16 free fermions in a floor plan of eleven rectangles

· · · A
B C D E
F G H I
J K · ·

The lettered columns are 1, 2, 1 and 1 wide, and the rows, from the top, 2, 2, 3 and 1 high. Spinless fermions fill the lowest 16 levels λₙ of the continuum −∇² in their union, which has hard walls. Bound each level and the total energy. Do these levels obey Pólya's conjecture?

Bounds are rounded outwards (lower ones down, upper ones up), and the levels' ratios to Pólya's bound are rounded down. Gaps and percentages come from the printed bounds.

With area 30, the Li–Yau bound on the sum is 2π×16²/30 ≥ 53.61. Cutting the region into rectangles, and freeing each side that isn't entirely wall, lowers every level. A rectangle's levels are π² times the sum of (half-waves/length)² along x and y:

piece | size | hard on | levels/π²
A | 1×2 | left, right, top | too high: 1 + (1/4)² = 17/16
BCFGJK | 3×6 | left, bottom, top | (1/6)² + (1/6)² = 1/18; (1/6)² + (1/3)² = 5/36; (1/6)² + (1/2)² = 5/18; (1/2)² + (1/6)² = 5/18; (1/2)² + (1/3)² = 13/36; (1/6)² + (2/3)² = 17/36; (1/2)² + (1/2)² = 1/2; (1/2)² + (2/3)² = 25/36; (1/6)² + (5/6)² = 13/18; (5/6)² + (1/6)² = 13/18; too high: (5/6)² + (1/3)² = 29/36
DEHI | 2×5 | right, bottom | (1/4)² + (1/10)² = 29/400; (1/4)² + (3/10)² = 61/400; (1/4)² + (1/2)² = 5/16; (1/4)² + (7/10)² = 221/400; (3/4)² + (1/10)² = 229/400; (3/4)² + (3/10)² = 261/400; too high: (3/4)² + (1/2)² = 13/16

Hard partitions raise every level:

piece | size | levels/π²
A | 1×2 | too high: 1 + (1/2)² = 5/4
BCDEFGHI | 5×5 | (1/5)² + (1/5)² = 2/25; (1/5)² + (2/5)² = 1/5; (2/5)² + (1/5)² = 1/5; (2/5)² + (2/5)² = 8/25; (1/5)² + (3/5)² = 2/5; (3/5)² + (1/5)² = 2/5; (2/5)² + (3/5)² = 13/25; (3/5)² + (2/5)² = 13/25; (1/5)² + (4/5)² = 17/25; (4/5)² + (1/5)² = 17/25; (3/5)² + (3/5)² = 18/25; (2/5)² + (4/5)² = 4/5; (4/5)² + (2/5)² = 4/5; (3/5)² + (4/5)² = 1; (4/5)² + (3/5)² = 1; (1/5)² + 1 = 26/25
JK | 3×1 | too high: (1/3)² + 1 = 10/9

Crouzeix–Raviart levels μₙ on triangles of diameter at most h give 1/λₙ ≤ 1/μₙ + (0.1893h)² (Liu). This proves λ₂₀ ≥ 10.7, which lets the Lehmann–Goerisch method turn 19 piecewise polynomial Ritz functions into lower bounds. Level by level, there are four lower bounds and two upper ones:

n | ≥ cut | ≥ enclosing 5×8 box | ≥ Liu | ≥ Lehmann | ≤ Ritz | ≤ partitioned
1 | 0.548 | 0.548 | 0.732 | 0.73434 | 0.73435 | 0.790
2 | 0.715 | 1.011 | 1.655 | 1.66419 | 1.66421 | 1.974
3 | 1.370 | 1.733 | 1.952 | 1.96063 | 1.96064 | 1.974
4 | 1.505 | 1.782 | 2.755 | 2.77180 | 2.77181 | 3.159
5 | 2.741 | 2.195 | 3.367 | 3.39545 | 3.39547 | 3.948
6 | 2.741 | 2.862 | 3.857 | 3.88753 | 3.88754 | 3.948
7 | 3.084 | 2.967 | 4.346 | 4.39001 | 4.39004 | 5.133
8 | 3.564 | 3.707 | 4.877 | 4.92536 | 4.92538 | 5.133
9 | 4.660 | 4.046 | 5.399 | 5.45905 | 5.45910 | 6.712
10 | 4.934 | 4.169 | 6.054 | 6.13852 | 6.13858 | 6.712
11 | 5.452 | 4.250 | 6.576 | 6.66888 | 6.66891 | 7.107
12 | 5.650 | 4.940 | 6.990 | 7.08545 | 7.08576 | 7.896
13 | 6.439 | 5.434 | 7.539 | 7.64891 | 7.64901 | 7.896
14 | 6.853 | 5.946 | 7.887 | 8.02348 | 8.02379 | 9.870
15 | 7.128 | 6.020 | 7.951 | 8.08578 | 8.08641 | 9.870
16 | 7.128 | 6.470 | 9.451 | 9.62989 | 9.63145 | 10.265

Below, bracketing sums the cut and partitioned columns, and the finer Liu row and the last row sum theirs. The other rows are separate runs. Rows with a polynomial degree use Lehmann–Goerisch and Ritz, on meshes that are plain or graded towards the re-entrant corners. Liu's totals are compared with the last upper bound.

method | size | total ≥ | total ≤ | gap/upper | time
bracketing | 3 and 3 pieces | 64.5 | 92.4 | 30% | –
Liu, h = 0.79 | 432 edges | 68.58 | – | 17% | 40 ms
Liu, h = 0.20 | 7200 edges | 81.38 | – | 1.3% | 0.8 s
degree 2 | 129 functions | no bound, as Ritz value 19 is 11.94 | 86.60 | – | 7 ms
degree 3 | 307 functions | 77.9 | 82.9 | 6.0% | 20 ms
degree 3, graded | 511 functions | 78.8 | 82.8 | 4.8% | 40 ms
degree 5, graded | 2051 functions | 82.4692 | 82.4725 | 0.0040% | 0.1 s

Pólya's λₙ ≥ 4πn/30 holds for all 16: in order, the levels are at least 1.75, 1.98, 1.56, 1.65, 1.62, 1.54, 1.49, 1.46, 1.44, 1.46, 1.44, 1.40, 1.40, 1.36, 1.28, 1.43 times as high. Summed, it would give 56.96, or 69% of the last upper bound.